Blume–Emery–Griffiths model on the bcc lattice, with J₁, J₂, J₃, K₁ and D

The infinite bcc lattice consists of the integer points (x, y, z) with all three coordinates even or all odd, with metric R² = x² + y² + z². Each site has a spin S = 0 or ±1, and H = Σ J SᵢSⱼ + Σ K Sᵢ²Sⱼ² + Σ D Sᵢ², counting each pair once, with couplings labelled by symmetry class.

class | R² | example | pairs per site
1 | 3 | (0,0,0) to (1,1,1) | 4
2 | 4 | (0,0,0) to (2,0,0) | 3
3 | 8 | (0,0,0) to (2,2,0) | 6

Bound the ground-state energy per site, E₀, for (J₁, J₂, J₃, K₁, D) = (−8, 1, 3, −8, 14), (6, 5, 4, −2, 6), (6, −3, 1, 6, 1) and (−12, −13, 11, −2, 46).

With spatial averages Q = ⟨S²⟩, C = ⟨SᵢSⱼ⟩ and X = ⟨Sᵢ²Sⱼ²⟩, the energy per site is E = 4J₁C₁ + 3J₂C₂ + 6J₃C₃ + 4K₁X₁ + DQ. An inequality that holds in every state of a small cluster can be averaged over all the cluster's symmetry images. That makes it a linear constraint on these moments in any configuration, periodic or not. Below, a, b, c, … are the values on a cluster's sites, in order, and brackets give the classes of their pairs. Each step adds a constraint that the last optimum violates, and minimizes E again. The steps were picked from a wider search, with the final certificate known.

For (−8, 1, 3, −8, 14), E = 14Q − 32C₁ + 3C₂ + 18C₃ − 32X₁. Term by term, E ≥ −85 at the moments (Q, C₁, C₂, C₃, X₁) = (0, 1, −1, −1, 1).
On the pair a (0,0,0), b (1,1,1) [in class 1], the integer N = b−a has ⟨N⟩ = 0 and ⟨N²⟩ = 2Q − 2C₁, so N(N−1) ≥ 0 gives L₁ = Q − C₁ ≥ 0. It was −1 at the last optimum; now linear programming gives E ≥ −71 at (1, 1, −1, −1, 1).
On the triangle a (0,0,0), b (2,2,0), c (1,1,1) [ac, bc in class 1; ab in 3], (2c−a−b)(2c−a−b−1) ≥ 0 gives L₂ = 3Q − 4C₁ + C₃ ≥ 0. It was −2; now E ≥ −55 at (1, 1/2, −1, −1, 1).
On the sites of L₂, a² + b² + 2c² + 2ab − 2ac − 2bc − a²c² − b²c² ≥ 0 in all 3³ states, so L₃ = 2Q − 2C₁ + C₃ − X₁ ≥ 0. It was −1; now E ≥ −39 at (1, 0, −1, −1, 1).
On (0,0,0), (2,0,0), (0,2,0) [ab, ac in 2; bc in 3], ab + ac + bc ≥ −1 in all 3³ states, so L₄ = 1 + 2C₂ + C₃ ≥ 0. It was −2; now E ≥ −36 at (1, 0, 0, −1, 1).
On (2,0,0), (0,2,0), (0,0,2) [all pairs in class 3], ab + ac + bc ≥ −1 in all 3³ states, so L₅ = 1 + 3C₃ ≥ 0. It was −2; now E ≥ −107/3 at (1, 1/3, −1/3, −1/3, 1).
On a (1,1,−1), b (0,0,0), c (2,0,0), d (0,2,0), e (1,1,1) [ab, ac, ad, be, ce, de in 1; ae, bc, bd in 2; cd in 3], N = 2a−b−c−2d+2e has ⟨N⟩ = 0 and ⟨N²⟩ = 14Q − 32C₁ + 14C₂ + 4C₃, so N(N−1) ≥ 0 gives L₆ = 7Q − 16C₁ + 7C₂ + 2C₃ ≥ 0. It was −4/3; now E ≥ −737/21 at (1, 1/3, −1/7, −1/3, 1).
On the centred tetrahedron a (0,0,0), b (2,2,0), c (1,1,1), d (2,0,2), e (0,2,2), add these lines, whose means follow the arrows:
  2c² + a² + b² + d² + e² → 6Q
  −3(ac + bc + cd + ce) → −12C₁
  2(ab + ad + ae + bd + be + de) → 12C₃
Over 3⁵ states the least sum is 0, so L₇ = Q − 2C₁ + 2C₃ ≥ 0. It was −1/3; now E ≥ −235/7 at (1, 1/2, 1/7, 0, 1).
On a (1,1,−1), b (0,0,0), c (2,0,0), d (0,2,0), e (1,1,1), add:
  2(a² + c² + d² + e²) → 8Q
  −2(ab + ac + ad + be + ce + de) → −12C₁
  2(ae + bc + bd) → 6C₂
  2cd → 2C₃
  −(a²c² + a²d² + c²e² + d²e²) → −4X₁
Over 3⁵ states the least sum is 0, so L₈ = 4Q − 6C₁ + 3C₂ + C₃ − 2X₁ ≥ 0. It was −4/7; now E ≥ −33 at (1, 1/2, 1/3, 0, 1).
The certificate is E + 33 = 9L₃ + 4L₇ + L₈ + 12(1 − Q) + 21(1 − X₁), in which no term is negative. From above, a search of periodic cells suggests S = −1 where x − z ≡ 0, 2 mod 8; otherwise S = +1 (4-site cell). Per cell SᵢSⱼ sums to 8 over 16, 4 over 12 and 0 over 24 pairs, which matches the optimum, so E₀ = −33.
Relative to the ordering energy (a uniformly random configuration’s energy minus this one’s), −44/9 + 33 = 253/9, the gap went 185%, 135%, 78%, 21%, 11%, 9.5%, 7.5%, 2.0%, 0, and dropping one constraint reopens it to 11% (L₃), 4.7% (L₇) or 2.0% (L₈). For general couplings the multipliers are −4J₁ − 5J₂ − 6J₃ on L₃, 2J₁ + 2J₂ + 6J₃ on L₇, J₂ on L₈, −6J₁ − 4J₂ − 6J₃ − D on (1 − Q) and 4J₁ + 3J₂ + 6J₃ − 4K₁ on (1 − X₁). Varying J₂ alone, the proof holds for 0 ≤ J₂ ≤ 14/5.

For (6, 5, 4, −2, 6), E = 6Q + 24C₁ + 15C₂ + 24C₃ − 8X₁. With L₁ to L₈, E ≥ −45 at (0, −1, −1/3, −1/3, 1).
On the sites of L₁, a² + b² − 2a²b² ≥ 0 in all 3² states, so L₉ = Q − X₁ ≥ 0. It was −1; now E ≥ −39 at (1, −1, −1/3, −1/3, 1).
On the sites of L₂, a² + b² + 2c² + 2ab + 2ac + 2bc − a²c² − b²c² ≥ 0 in all 3³ states, so L₁₀ = 2Q + 2C₁ + C₃ − X₁ ≥ 0. It was −4/3; now E ≥ −27 at (1, −5/6, −1/3, −1/3, 0).
On the sites of L₁, −a² − b² + a²b² ≥ −1 in all 3² states, so L₁₁ = 1 − 2Q + X₁ ≥ 0. It was −1; now E ≥ −23 at (1, −1/3, −1/3, −1/3, 1).
On a (0,0,0), b (2,0,0), c (0,2,0), d (2,2,0), e (1,1,1), add:
  4e² + a² + b² + c² + d² → 8Q
  2(ae + be + ce + de) → 8C₁
  2(ab + ac + bd + cd) → 8C₂
  2(ad + bc) → 4C₃
  −(a²e² + b²e² + c²e² + d²e²) → −4X₁
Over 3⁵ states the least sum is 0, so L₁₂ = 2Q + 2C₁ + 2C₂ + C₃ − X₁ ≥ 0. It was −2/3; now E ≥ −18 at (1, −1/3, 0, −1/3, 1).
On the sites of L₇, add:
  4c² + a² + b² + d² + e² → 8Q
  2(ac + bc + cd + ce) → 8C₁
  2(ab + ad + ae + bd + be + de) → 12C₃
  −(a²c² + b²c² + c²d² + c²e²) → −4X₁
Over 3⁵ states the least sum is 0, so L₁₃ = 2Q + 2C₁ + 3C₃ − X₁ ≥ 0. It was −2/3; now E ≥ −15 at (1, 0, −1/3, −1/3, 1).
The certificate is E + 15 = L₅ + 4L₁₁ + (15/2)L₁₂ + (9/2)L₁₃ + 10(1 − Q). Take S = −1 where x − z ≡ 0 mod 4; otherwise S = +1 (2-site cell). Per cell SᵢSⱼ sums to 0 over 8, −2 over 6 and −4 over 12 pairs, which matches the optimum, so E₀ = −15.
Relative to the ordering energy, 4/9 + 15 = 139/9, the gap went 194%, 155%, 78%, 52%, 19%, 0, and dropping one constraint reopens it to 26% (L₁₁), 42% (L₁₂) or 19% (L₁₃). Dropping just L₅ costs nothing. As X₁ = 1 + L₁₁ − 2(1 − Q), and X₁ ≤ 1 always, any configuration within ε of E₀ has 1 − (1/5)ε ≤ X₁ ≤ 1.

For (6, −3, 1, 6, 1), E = Q + 24C₁ − 9C₂ + 6C₃ + 24X₁. With L₁ to L₁₃, E ≥ −53/2 at (1/2, −1, 1, 1, 0).
On (0,0,0), (2,0,0) [in class 2], (a−b)(a−b−1) ≥ 0 gives L₁₄ = Q − C₂ ≥ 0. It was −1/2; now E ≥ −22 at (1/2, −1, 1/2, 1, 0).
On the sites of L₁, ab + a²b² ≥ 0 in all 3² states, so L₁₅ = C₁ + X₁ ≥ 0. It was −1; now E ≥ −6 at (12/23, −1/23, 12/23, −7/23, 1/23).
On the sites of L₄, (2a−b−c)(2a−b−c−1) ≥ 0 gives L₁₆ = 3Q − 4C₂ + C₃ ≥ 0. It was −19/23; now E ≥ −69/16 at (3/4, −1/2, 9/16, 0, 1/2).
On the square a (0,0,0), b (2,0,0), c (0,2,0), d (2,2,0) [ab, ac, bd, cd in 2; ad, bc in 3], N = a−b−c+d has ⟨N⟩ = 0 and ⟨N²⟩ = 4Q − 8C₂ + 4C₃, so N(N−1) ≥ 0 gives L₁₇ = Q − 2C₂ + C₃ ≥ 0. It was −3/8; now E ≥ −21/8 at (3/4, −1/2, 3/8, 0, 1/2).
On the tetrahedron a (2,0,0), b (0,2,0), c (1,1,1), d (0,0,2) [ac, bc, cd in 1; ab, ad, bd in 3], 2ab + 3ac + 2ad + 3bc + 2bd + 3cd + a²c² + b²c² + c²d² ≥ −2 in all 3⁴ states, so L₁₈ = 2 + 9C₁ + 6C₃ + 3X₁ ≥ 0. It was −1; now E ≥ −29/12 at (5/6, −2/3, 7/12, 1/3, 2/3).
On a (0,0,0), b (2,0,0), c (0,2,0), d (1,1,1), e (0,0,2), add:
  2d² + a² + b² + c² + e² → 6Q
  3(bd + cd + de) − 3ad → 6C₁
  −2(ab + ac + ae) → −6C₂
  2(bc + be + ce) → 6C₃
Over 3⁵ states the least sum is 0, so L₁₉ = Q + C₁ − C₂ + C₃ ≥ 0. It was −1/12; now E ≥ −7/3 at (2/3, −1/3, 1/3, 0, 1/3).
The certificate is E + 7/3 = 2L₁₁ + (43/2)L₁₅ + 4L₁₇ + (1/6)L₁₈ + L₁₉. Take S = −1 where z ≡ 0 mod 3; S = +1 for 1; otherwise S = 0 (3-site cell). Per cell SᵢSⱼ sums to −4 over 12, 3 over 9 and 0 over 18 pairs, which matches the optimum, so E₀ = −7/3.
Relative to the ordering energy, 34/3 + 7/3 = 41/3, the gap went 177%, 144%, 27%, 14%, 2.1%, 0.61%, 0, and dropping one constraint reopens it to 12% (L₁₁), 124% (L₁₅), 8.5% (L₁₇), 0.49% (L₁₈) or 0.61% (L₁₉). The simpler choice of S = −1 where x ≡ 0 mod 2; otherwise S = +1 (2-site cell) has moments (1, −1, 1, 1, 1), so the certificate's nonzero term is L₁₈ = 2, and it lies (1/6)·2 = 1/3 above the lower bound.

For (−12, −13, 11, −2, 46), E = 46Q − 48C₁ − 39C₂ + 66C₃ − 8X₁. With L₁ to L₁₉, E ≥ −11/2 at (1, 1/2, 1/2, 0, 1).
On a (0,0,0), b (2,0,0), c (0,2,0), d (2,2,0), e (1,1,1), f (0,0,2), g (2,0,2), k (0,2,2), add:
  6e² + 4a² + 3(b² + c² + f²) + d² + g² + k² → 22Q
  −(be + ce + ef) − 2ae − 3(de + eg + ek) → −14C₁
  −2(bd + bg + cd + ck + fg + fk) − 4(ab + ac + af) → −24C₂
  4(ad + ag + ak) + 2(bc + bf + cf + dg + dk + gk) → 24C₃
  −2(b²e² + c²e² + e²f²) → −6X₁
Over 3⁸ states the least sum is 0, so L₂₀ = 11Q − 7C₁ − 12C₂ + 12C₃ − 3X₁ ≥ 0. It was −3/2; now E ≥ −3/2 at (20/27, 1/27, 11/54, −1/3, 13/27).
On the sites of L₁₉, add:
  a² + b² + c² + e² → 4Q
  ad − (bd + cd + de) → −2C₁
  −2(ab + ac + ae) → −6C₂
  2(bc + be + ce) → 6C₃
Over 3⁵ states the least sum is 0, so L₂₁ = 2Q − C₁ − 3C₂ + 3C₃ ≥ 0. It was −1/6; now E ≥ −4/3 at (8/9, 1/9, 2/9, −1/3, 7/9).
On the sites of L₇, add:
  a² + b² + d² + e² → 4Q
  −(ac + bc + cd + ce) → −4C₁
  2(ab + ad + ae + bd + be + de) → 12C₃
Over 3⁵ states the least sum is 0, so L₂₂ = Q − C₁ + 3C₃ ≥ 0. It was −2/9; now E ≥ −6/5 at (4/5, 1/5, 4/15, −1/5, 3/5).
The certificate is E + 6/5 = (63/5)L₇ + (6/5)L₁₁ + (46/15)L₂₀ + (11/15)L₂₁ + (3/5)L₂₂. Take S = −1 where z ≡ 0, 1 mod 6; S = +1 for 3, 4; otherwise S = 0 (6-site cell). Per cell SᵢSⱼ sums to 8 over 24, 6 over 18 and 0 over 36 pairs, and the moments are (2/3, 1/3, 1/3, 0, 1/3), so −6/5 ≤ E₀ ≤ −1. The gap, (3/5)·(1/3) = 1/5, comes from L₂₂ = 1/3. The search did not close it.
Relative to the ordering energy, 244/9 + 1 = 253/9, the gap went 16%, 1.8%, 1.2%, 0.71%, and dropping one constraint widens it to 14% (L₇), 1.8% (L₁₁), 16% (L₂₀), 0.94% (L₂₁) or 1.2% (L₂₂). The simpler choice of S = 0 everywhere has moments (0, 0, 0, 0, 0), so the certificate's nonzero term is L₁₁ = 1, and it lies (6/5)·1 = 6/5 above the lower bound.

The searches whose results were kept took 0.8 s.